Lower bounds from smaller clusters, for π⁺ e⁺ e⁻ e⁻

Four point charges move in continuous three-dimensional space, with H = Σ pᵢ²/2mᵢ + Σᵢ<ⱼ qᵢqⱼ/rᵢⱼ and ħ = 1. Particles 1 to 4 are π⁺, e⁺, e⁻, e⁻, with charges +1, +1, −1, −1 and masses 273.13, 1, 1, 1 in electron masses, so that energies are in hartree. Only Coulomb forces act, and nothing decays. E is the bottom of the spectrum, at zero total momentum, with identical particles symmetric in space. Labels such as 13 name groups of particles. Bound E by splitting H.

Bounds are rounded outwards (lower ones down, upper ones up). Gaps, and percentages of them, come from the printed numbers.

If H is split into pieces, E is at least the sum of their ground energies. An attraction −g/r with kinetic energy νk²/2, where the momentum k is conjugate to the separation, has the ground energy −g²/(2ν). An isolated pair has ν = 1/mᵢ + 1/mⱼ:
attracting pairs | g | ν | energy alone
13, 14 | 1 | 1/273.13 + 1 | −0.4982
23, 24 | 1 | 2 | −0.25

Drop the repulsions (12, 34) and divide each particle's kinetic energy equally among its attractions. Rounded down, the pairs get ν₁₃ = ν₁₄ = 0.5018; ν₂₃ = ν₂₄ = 1, so E ≥ −½[2 × 1/0.5018 + 2 × 1/1] ≥ −2.9929. Better, particle 1 gives 0.5 to 13 and 0.5 to 14; 2 gives 0.5 to 23 and 0.5 to 24; 3 gives 0.75 to 13 and 0.25 to 23; 4 gives 0.75 to 14 and 0.25 to 24. Then ν₁₃ = ν₁₄ = 0.7518; ν₂₃ = ν₂₄ = 0.75, and E ≥ −½[2 × 1/0.7518 + 2 × 1/0.75] ≥ −2.6635.

At zero total momentum p₁ can be eliminated, and any combination Σcₙpₙ with cⱼ − cᵢ = 1 (and c₁ = 0) is conjugate to the separation of i and j. A semidefinite program picks
k₁₃ = 0.24p₂ + p₃ + 0.05p₄, ν₁₃ = 0.82
k₁₄ = 0.24p₂ + 0.05p₃ + p₄, ν₁₄ = 0.82
k₂₃ = −0.62p₂ + 0.38p₃ − 0.09p₄, ν₂₃ = 1.163
k₂₄ = −0.62p₂ − 0.09p₃ + 0.38p₄, ν₂₄ = 1.163
To three decimals, Σνk² is 0.989p₂² + 0.999p₃² + 0.999p₄² − 0.005p₂·p₃ − 0.005p₂·p₄ + 0.005p₃·p₄, and twice the kinetic energy is 1.004p₂² + 1.004p₃² + 1.004p₄² + 0.007p₂·p₃ + 0.007p₂·p₄ + 0.007p₃·p₄. Unrounded, the latter minus the former is positive semidefinite. So E ≥ −½[2 × 1/0.82 + 2 × 1/1.163] ≥ −2.0794.

A triple can also keep part of a repulsion. Each takes a positive part of the kinetic form, which fixes its three ν (rounded here, with their shares of the isolated values; the rest of each is spent in triples that lack that pair). Its energy is at least inf (hφ)/φ for its Hamiltonian h and any φ > 0 (Barta). Here log φ is a polynomial of 255 terms in compactified distances, and Bernstein expansions verify the infimum. With optimized shares:
134: potential −0.63/r₁₃ − 0.63/r₁₄ + 0.68/r₃₄, with ν₁₃ = 0.5429 (54%), ν₁₄ = 0.5429 (54%), ν₃₄ = 0.8088 (40%). Its pair 13 alone would have −0.3655, and the triple is above −0.37019.
234: potential −0.35/r₂₃ − 0.35/r₂₄ + 0.32/r₃₄, with ν₂₃ = 0.6471 (32%), ν₂₄ = 0.6471 (32%), ν₃₄ = 0.0212 (1.1%). Its pair 23 alone would have −0.09465, and the triple is above −0.11724.
123 (and likewise 124): potential −0.37/r₁₃ − 0.65/r₂₃ + 0.5/r₁₂, with ν₁₃ = 0.4385 (44%), ν₂₃ = 1.0236 (51%), ν₁₂ = 0.1605 (16%). Its pair 23 alone would have −0.2064, and the triple is above −0.20799.
So E ≥ −0.37019 − 0.11724 − 2 × 0.20799 ≥ −0.9035.

Alternatively, keep all six forces. At each distance R of its nuclei, a hydrogen molecule's electrons lie above the clamped curve W(R), which includes 1/R and is bounded below separately. Let −ε(s) be the resulting lower bound on the nuclear motion sk²/2 + W, so that ε(0) = 1.1746. Let 3 and 4 play the molecule's electrons, with an inverse mass of at least a = 1, and keep only the relative motion of 1 and 2, whose inverse masses, rounded down, add up to ν = 1.003661. Scaling gives s = ν/a ≥ 1, and E ≥ −ε/a = −1.0118/1 ≥ −1.0118. The value ε = 1.0118 isn't set by the well, but is all that is proved about W beyond R = 170.

From above, 200 correlated Gaussians give E ≤ −0.7870, in ball arithmetic. Relative to that energy:
pieces | E ≥ | gap | seconds
pairs, equal shares | −2.9929 | 280% | –
pairs, tuned shares | −2.6635 | 238% | –
pairs, mixed momenta | −2.0794 | 164% | 0.02
triples | −0.9035 | 15% | 66
one hydrogen molecule | −1.0118 | 29% | –
Thus −0.9035 ≤ E ≤ −0.7870, from the row for triples. Triples close 91% of the gap that pairs leave.

The rest is uncertified. The triples' own trial energies add up to −0.8957, so up to about 6.7% of their gap comes from bounding them, and the rest from the splitting. With the repulsions dropped, the best triples would give about −2.00. In the Gaussian state the repulsion is 0.346 (12) and 0.369 (34), or 55% of the pairs' gap of 1.2924. Each triple's mean in that state exceeds its bound. The last column is the loss, relative to |E|, of the best splitting without that triple and its copies.
triple | mean | excess, over all copies | loss without it
134 | −0.33929 | 0.03090 | 29%
234 | −0.08282 | 0.03442 | 14%
123 (×2) | −0.18245 | 0.05108 | 63%

The relaxations' optimal ⟨1/r⟩, beside the Gaussian state's:
pairs | coupling | pairs' optimum | triples' optimum | Gaussians
12 | +1 | dropped | 0.31 | 0.346
13, 14 | −1 | 1.22 | 0.73 | 0.727
23, 24 | −1 | 0.860 | 0.46 | 0.418
34 | +1 | dropped | 0.27 | 0.369